Free energy of the two-species Widom–Rowlinson gas on a two-dimensional net with coordination 3, 5 and 6

The infinite net has sites A, B and C in each cell (x,y). The bonds are A–B(−1,0), A–C, A–C(0,−1), B–B(0,1), B–C, B–C(0,−1), B–C(0,1) and their translates, where a bare letter means cell 0. Each site is empty (0, with n = 0) or holds a particle a or b (n = 1). cᵢⱼ is 1 for two particles of different species and otherwise 0. The Boltzmann weight has a factor (1 − cᵢⱼ) for each bond and (3/2)^nᵢ for each site. Z sums these weights on a box of N sites with free boundaries. Bound p = lim (ln Z)/N, which is −βf per site.

Bounds are rounded outwards (lower ones down, upper ones up). Gaps and percentages come from the printed numbers.

Give the states 0, a, b independent probabilities (2/5, 3/5, 0) on every site, which breaks no exclusion. By Gibbs–Bogoliubov, p is at least any state's entropy plus its mean log weight, here 0.6730 + (3/5) ln(3/2), so p ≥ 0.9162.

Order the sites by y, then x, then letter, and write the weight as a product of one factor W per site, which depends on that site and on a few earlier ones, its shield. Summing over the last site turns its W into a number R(shield), and so on backwards, so each site multiplies Z by between min R and max R. Moving a positive factor from some sites in one W to their translates in another leaves p unchanged, and can make R more even. Each site is numbered 0, and its shield 1, 2, … is the first k of its list, but always includes those before the semicolon, with which it interacts.
A: B(−1,0), C(0,−1); B(0,−1), C(1,−1), C(−1,0), B(1,−1), C(2,−1), B(−2,0)
B: C(0,−1), B(0,−1); A, C(1,−1), B(1,−1), B(−1,0), C(−1,0), C(2,−1)
C: B, A, B(0,−1); B(−1,0), C(−1,0), B(1,−1), C(1,−1), C(2,−1)
Shield states are listed up to permuting the species. States that break an exclusion within the shield cannot occur, and are left out.

With nothing moved, only the sites that interact with site 0 matter.
A: W = (1 − c₀₁)(1 − c₀₂) · (3/2)^n₀, so R(00) = 1 + 2×3/2 = 4, R(0a) = R(a0) = R(aa) = 1 + 3/2 = 5/2, R(ab) = 1.
B: With the exclusion already obeyed on 1–2, W = (1 − c₀₁)(1 − c₀₂) · (3/2)^n₀, so R(00) = 1 + 2×3/2 = 4, R(0a) = R(a0) = R(aa) = 1 + 3/2 = 5/2.
C: With the exclusion already obeyed on 1–3, W = (1 − c₀₁)(1 − c₀₂)(1 − c₀₃) · (3/2)^n₀, so R(000) = 1 + 2×3/2 = 4, R(0ab) = R(ab0) = R(aba) = 1, and otherwise R = 5/2.
Hence 1 × 5/2 × 1 ≤ e^(3p) ≤ 4 × 4 × 4, and 0.305 ≤ p ≤ 1.387.

At k = 2, move factors from 2 of A to 0 of C; 2 of B to 0 of B; 1 of B to 0 of C; 2 of C to 0 of A and 1,2 of B to 0,1 of C.
A: W = (1 − c₀₁)(1 − c₀₂) · 2^n₂, so R(00) = 3, R(0a) = R(aa) = 2×2 = 4, R(a0) = R(ab) = 2.
B: With the exclusion already obeyed on 1–2, W = (1 − c₀₁)(1 − c₀₂) · (3/2)^(n₁ − n₁n₂ + n₂), and R = 3 always.
C: With the exclusion already obeyed on 1–3, W = (1 − c₀₁)(1 − c₀₂)(1 − c₀₃) · (3/2)^(n₀n₁ + n₂) · (1/2)^n₀, so R(000) = 1 + 2×1/2 = 2, R(0a0) = R(0aa) = 3/2 + 3/4 = 9/4, R(a00) = R(a0a) = 1 + 3/4 = 7/4, R(aa0) = R(aaa) = 3/2 + 9/8 = 21/8, and otherwise R = 3/2.
Hence 2 × 3 × 3/2 ≤ e^(3p) ≤ 4 × 3 × 21/8, and 0.732 ≤ p ≤ 1.150.

Next, arbitrary moved factors are optimized for each side separately, the lower one by a local search, which tries breaking the symmetry only up to k = 7. The upper bound is then the Markov entropy decomposition, which replaces the entropy per site by that of a site given its shield. Gaps are relative to Δ ≈ 0.946, the midpoint of the best bounds.
k | shield states | p ≥ | p ≤ | gap/Δ | time
2 | 20 | 0.917 | 1.044 | 13% | 0.2 s
3 | 31 | 0.920 | 0.998 | 8.2% | 0.3 s
4 | 83 | 0.935 | 0.976 | 4.3% | 0.3 s
5 | 194 | 0.938 | 0.964 | 2.7% | 0.4 s
6 | 495 | 0.938 | 0.960 | 2.3% | 2 s
7 | 1,279 | 0.938 | 0.954 | 1.7% | 12 s
8 | 3,834 | 0.938 | 0.953 | 1.6% | 30 s

Adding C(1,−1) for A, C(1,−1) for B and B(−1,0) for C at k = 4 divides the gap by 1.9, while adding B(−2,0) for A, C(2,−1) for B and C(2,−1) for C at k = 8 removes 6.3% of it. The Bethe approximation, 0.9359, lies 0.22% of Δ below the best lower bound. At k = 6, the upper bound is 1.387 with nothing moved, 1.099 with one-site factors, 0.987 with pairs, 0.963 with triples and 0.960 with four-site factors, as with all factors.

The local distribution that attains the k = 8 upper bound has, uncertified, ⟨nᵢ⟩ = 0.534, against 0.600 in the product state. With the weight (3/2)^(nᵢ) changed to w^(nᵢ), the bounds on p are these.
w | product state ≥ | k = 6 ≥ | k = 6 ≤
8/7 | 0.761 | 0.804 | 0.823
5/4 | 0.810 | 0.844 | 0.866
4/3 | 0.847 | 0.875 | 0.898
3/2 | 0.916 | 0.938 | 0.960
5/3 | 0.980 | 0.995 | 1.018
2 | 1.098 | 1.098 | 1.126
3 | 1.386 | 1.386 | 1.398